Four spinless fermions on a ring with a well

Four spinless fermions (ħ = m = 1) move in the continuum on a ring of circumference 12, with −6 ≤ x ≤ 6, in the potential v(x) = −2χ[−0.5, 0.5], where χ is 1 on its interval and 0 elsewhere. They have the Gaussian repulsion w(r) = 0.5 exp(−r²) along the chord r = (12/π)|sin(πΔx/12)|. E is the lowest level without flux. What does a flux Φ of half a quantum do?

Bounds, including those on one-particle levels, are rounded outwards (lower ones down, upper ones up). Tabulated gaps come from the printed numbers.

The lowest one-particle levels are:
Φ | orbital | free wavenumber | energy to first order in v | certified at least
0 | 1 | 0 | 0 − 0.1667 | −0.9077
0 | 2, 3 | ±(1/6)π | 0.1371 − 0.1667 ± 0.1592 | 0.0457, 0.1255
0 | 4, 5 | ±(1/3)π | 0.5483 − 0.1667 ± 0.1378 | 0.4000, 0.5064
0 | 6, 7 | ±(1/2)π | 1.2337 − 0.1667 ± 0.1061 | 1.0723, 1.1520
½ | 1, 2 | ±(1/12)π | 0.0343 − 0.1667 ± 0.1648 | −0.9077, 0.0313
½ | 3, 4 | ±(1/4)π | 0.3084 − 0.1667 ± 0.1501 | 0.1808, 0.2835
½ | 5, 6 | ±(5/12)π | 0.8567 − 0.1667 ± 0.1230 | 0.6984, 0.7955
Dropping w gives E ≥ −0.9077 + 0.0457 + 0.1255 + 0.4000 = −0.3365.

A preliminary trial state gives E ≤ −0.25. Bazley's inequality w ≥ P[P(w + c)⁻¹P]⁻¹P − c holds for any projection P and shift c > 0. If P keeps the orbital products with energy under the cutoff −0.25 + 6c, all others stay at or above −0.25, and a finite matrix gives the bound. Projected singly, the pairs in the orbitals (1,2,3,4), even or odd under exchange, would trade means for harmonic means:
pair | number | ⟨w⟩ | 1/⟨1/(w + 0.02)⟩ − 0.02
(1,2) odd | 1 | 0.005 − 0.002 ≈ 0.003 | 0.001
(1,3) odd | 1 | 0.037 − 0.011 ≈ 0.026 | 0.005
(1,4) odd | 1 | 0.028 − 0.009 ≈ 0.019 | 0.005
(2,3) odd | 1 | 0.0667 − 0.0585 ≈ 0.0082 | 0.0017
(2,4) odd | 1 | 0.083 − 0.066 ≈ 0.017 | 0.004
(3,4) odd | 1 | 0.084 − 0.069 ≈ 0.015 | 0.003
First order is about −0.3365 + 0.003 + 0.026 + 0.019 + 0.0082 + 0.017 + 0.015 ≈ −0.248. The cutoff −0.13 keeps two states and gives −0.317. The best trial state's main configurations in the first eight orbitals have these uncertified weights.
orbitals | energy | in that matrix's lowest state | in the best trial state
(1,2,3,4) | −0.9077 + 0.0457 + 0.1255 + 0.4000 = −0.3365 | 1.0000 | 0.9957
(1,2,4,5) | −0.9077 + 0.0457 + 0.4000 + 0.5064 = 0.0444 | left out | 0.0014
(1,2,4,7) | −0.9077 + 0.0457 + 0.4000 + 1.1520 = 0.6900 | left out | 0.0012
(1,2,3,6) | −0.9077 + 0.0457 + 0.1255 + 1.0723 = 0.3358 | left out | 0.0004
all others | – | under 0.0005 | 0.0013

Rayleigh–Ritz gives upper bounds, and gaps are relative to w's effect, 0.0823.
c | cutoff | states | lower | upper | gap | time
0.02 | −0.13 | 2 | −0.317 | −0.248 | 84% | 30 ms
0.15 | 0.65 | 7 | −0.282 | −0.249 | 40% | 30 ms
0.3 | 1.55 | 21 | −0.268 | −0.252 | 19% | 40 ms
0.5 | 2.75 | 64 | −0.2599 | −0.2534 | 7.9% | 40 ms
1 | 5.75 | 252 | −0.2555 | −0.2540 | 1.8% | 80 ms
2 | 11.75 | 1119 | −0.25450 | −0.25425 | 0.30% | 0.66 s
So −0.25450 ≤ E ≤ −0.25425. Even without w, the enclosures of the orbital energies would leave a gap of 0.00019. The trial state has ⟨Σw⟩ ≈ 0.0770 and largest natural occupations 1.000, 1.000, 0.999, 0.999.

The same method encloses the other state.
state | bound without w | main orbitals and weight | lower | upper | minus E
lowest level at Φ = ½ | −0.4121 | (1,2,3,4), 99% | −0.31825 | −0.31799 | [−0.06400, −0.06349]
The flux lowers the ground state by between 0.06349 and 0.06400.

Other repulsions give:
w | ground state at Φ = 0 | at Φ = ½ | shift
0.05 exp(−r²) | [−0.32764, −0.32744] | [−0.40200, −0.40179] | [−0.07456, −0.07415]
0.125 exp(−r²) | [−0.31487, −0.31465] | [−0.38730, −0.38708] | [−0.07265, −0.07221]
0.25 exp(−r²) | [−0.29415, −0.29389] | [−0.36352, −0.36324] | [−0.06963, −0.06909]
0.75 exp(−r²) | [−0.21733, −0.21678] | [−0.27620, −0.27556] | [−0.05942, −0.05823]